29 free fermions in a floor plan of six rectangles

A · ·
B C D
E F ·

The lettered columns are 2, 2 and 2 wide, and the rows, from the top, 2, 2 and 1 high. Spinless fermions fill the lowest 29 levels λₙ of the continuum −∇² in their union, which has hard walls. Bound each level and the total energy. Which level is sin πx sin πy?

Bounds are rounded outwards (lower ones down, upper ones up). Gaps and percentages come from the printed bounds.

With area 20, the Li–Yau bound on the sum is 2π×29²/20 ≥ 264.2. Cutting the region into rectangles, and freeing each side that isn't entirely wall, lowers every level. A rectangle's levels are π² times the sum of (half-waves/length)² along x and y:

piece | size | hard on | levels/π²
A | 2×2 | left, right, top | (1/2)² + (1/4)² = 5/16; (1/2)² + (3/4)² = 13/16; 1 + (1/4)² = 17/16; 1 + (3/4)² = 25/16; (1/2)² + (5/4)² = 29/16; too high: (3/2)² + (1/4)² = 37/16
BCEF | 4×3 | left, bottom | (1/8)² + (1/6)² = 25/576; (3/8)² + (1/6)² = 97/576; (1/8)² + (1/2)² = 17/64; (3/8)² + (1/2)² = 25/64; (5/8)² + (1/6)² = 241/576; (5/8)² + (1/2)² = 41/64; (1/8)² + (5/6)² = 409/576; (7/8)² + (1/6)² = 457/576; (3/8)² + (5/6)² = 481/576; (7/8)² + (1/2)² = 65/64; (5/8)² + (5/6)² = 625/576; (9/8)² + (1/6)² = 745/576; (1/8)² + (7/6)² = 793/576; (7/8)² + (5/6)² = 841/576; (3/8)² + (7/6)² = 865/576; (9/8)² + (1/2)² = 97/64; (5/8)² + (7/6)² = 1009/576; (11/8)² + (1/6)² = 1105/576; (9/8)² + (5/6)² = 1129/576; too high: (7/8)² + (7/6)² = 1225/576
D | 2×2 | right, bottom, top | (1/4)² + (1/2)² = 5/16; (3/4)² + (1/2)² = 13/16; (1/4)² + 1 = 17/16; (3/4)² + 1 = 25/16; (5/4)² + (1/2)² = 29/16; too high: (1/4)² + (3/2)² = 37/16

Hard partitions raise every level:

piece | size | levels/π²
A, D | 2×2 | (1/2)² + (1/2)² = 1/2; (1/2)² + 1 = 5/4; 1 + (1/2)² = 5/4; 1 + 1 = 2; (1/2)² + (3/2)² = 5/2; (3/2)² + (1/2)² = 5/2; too high: 1 + (3/2)² = 13/4
BCEF | 4×3 | (1/4)² + (1/3)² = 25/144; (1/2)² + (1/3)² = 13/36; (1/4)² + (2/3)² = 73/144; (3/4)² + (1/3)² = 97/144; (1/2)² + (2/3)² = 25/36; (3/4)² + (2/3)² = 145/144; (1/4)² + 1 = 17/16; 1 + (1/3)² = 10/9; (1/2)² + 1 = 5/4; 1 + (2/3)² = 13/9; (3/4)² + 1 = 25/16; (5/4)² + (1/3)² = 241/144; (1/4)² + (4/3)² = 265/144; 1 + 1 = 2; (5/4)² + (2/3)² = 289/144; (1/2)² + (4/3)² = 73/36; (3/4)² + (4/3)² = 337/144; (3/2)² + (1/3)² = 85/36; too high: (5/4)² + 1 = 41/16

Crouzeix–Raviart levels μₙ on triangles of diameter at most h give 1/λₙ ≤ 1/μₙ + (0.1893h)² (Liu). This proves λ₃₄ ≥ 26.2, which lets the Lehmann–Goerisch method turn 33 piecewise polynomial Ritz functions into lower bounds. Level by level, there are four lower bounds and two upper ones:

n | ≥ cut | ≥ enclosing 6×5 box | ≥ Liu | ≥ Lehmann | ≤ Ritz | ≤ partitioned
1 | 0.42 | 0.66 | 1.47 | 1.4786 | 1.4787 | 1.72
2 | 1.66 | 1.49 | 2.63 | 2.6443 | 2.6444 | 3.57
3 | 2.62 | 1.85 | 3.40 | 3.4186 | 3.4187 | 4.94
4 | 3.08 | 2.67 | 4.13 | 4.1472 | 4.1473 | 4.94
5 | 3.08 | 2.86 | 4.90 | 4.9277 | 4.9278 | 5.01
6 | 3.85 | 3.82 | 5.93 | 5.9703 | 5.9704 | 6.65
7 | 4.12 | 4.04 | 6.19 | 6.2336 | 6.2337 | 6.86
8 | 6.32 | 4.64 | 8.00 | 8.0634 | 8.0636 | 9.94
9 | 7.00 | 4.78 | 8.44 | 8.5166 | 8.5167 | 10.49
10 | 7.83 | 5.96 | 9.11 | 9.2173 | 9.2174 | 10.97
11 | 8.01 | 6.02 | 10.16 | 10.2638 | 10.2639 | 12.34
12 | 8.01 | 6.59 | 11.02 | 11.1356 | 11.1357 | 12.34
13 | 8.24 | 7.24 | 11.23 | 11.3415 | 11.3416 | 12.34
14 | 10.02 | 7.41 | 11.47 | 11.5828 | 11.5829 | 12.34
15 | 10.48 | 7.93 | 12.19 | 12.3369 | 12.3371 | 12.34
16 | 10.48 | 8.43 | 13.24 | 13.4193 | 13.4194 | 14.26
17 | 10.70 | 8.78 | 13.82 | 14.0267 | 14.0269 | 15.43
18 | 12.76 | 10.14 | 14.68 | 14.8714 | 14.8716 | 16.52
19 | 13.58 | 10.26 | 15.78 | 16.0194 | 16.0197 | 18.17
20 | 14.41 | 10.40 | 16.08 | 16.3343 | 16.3345 | 19.74
21 | 14.82 | 10.70 | 16.84 | 17.1239 | 17.1241 | 19.74
22 | 14.95 | 10.96 | 18.14 | 18.4291 | 18.4298 | 19.74
23 | 15.42 | 11.44 | 18.49 | 18.7731 | 18.7739 | 19.81
24 | 15.42 | 12.33 | 19.35 | 19.7391 | 19.7393 | 20.02
25 | 17.28 | 13.17 | 19.55 | 19.9164 | 19.9177 | 23.10
26 | 17.88 | 13.42 | 20.59 | 20.9620 | 20.9638 | 23.31
27 | 17.88 | 13.82 | 21.70 | 22.1418 | 22.1446 | 24.68
28 | 18.93 | 14.25 | 22.39 | 22.8683 | 22.8727 | 24.68
29 | 19.34 | 14.48 | 22.74 | 23.1901 | 23.1973 | 24.68

Below, bracketing sums the cut and partitioned columns, and the finer Liu row and the last row sum theirs. The other rows are separate runs. Rows with a polynomial degree use Lehmann–Goerisch and Ritz, on meshes that are plain or graded towards the re-entrant corners. Liu's totals are compared with the last upper bound.

method | size | total ≥ | total ≤ | gap/upper | time
bracketing | 3 and 3 pieces | 298 | 411 | 27% | –
Liu, h = 0.50 | 530 edges | 299.6 | – | 19% | 0.2 s
Liu, h = 0.13 | 8744 edges | 363.6 | – | 1.5% | 3.0 s
degree 2 | 163 functions | no bound, as Ritz value 33 is 29.74 | 398.4 | – | 20 ms
degree 3 | 382 functions | 350 | 372 | 5.9% | 70 ms
degree 3, graded | 586 functions | 354 | 371 | 4.6% | 0.1 s
degree 5, graded | 2256 functions | 369.093 | 369.116 | 0.0062% | 0.3 s

The function sin πx sin πy vanishes on every grid line, so 2π² = 19.739… is an exact level. Only the enclosure of λ₂₄ contains it, so it is that level, and simple. It has 20 nodal domains, where Courant's theorem allows 24.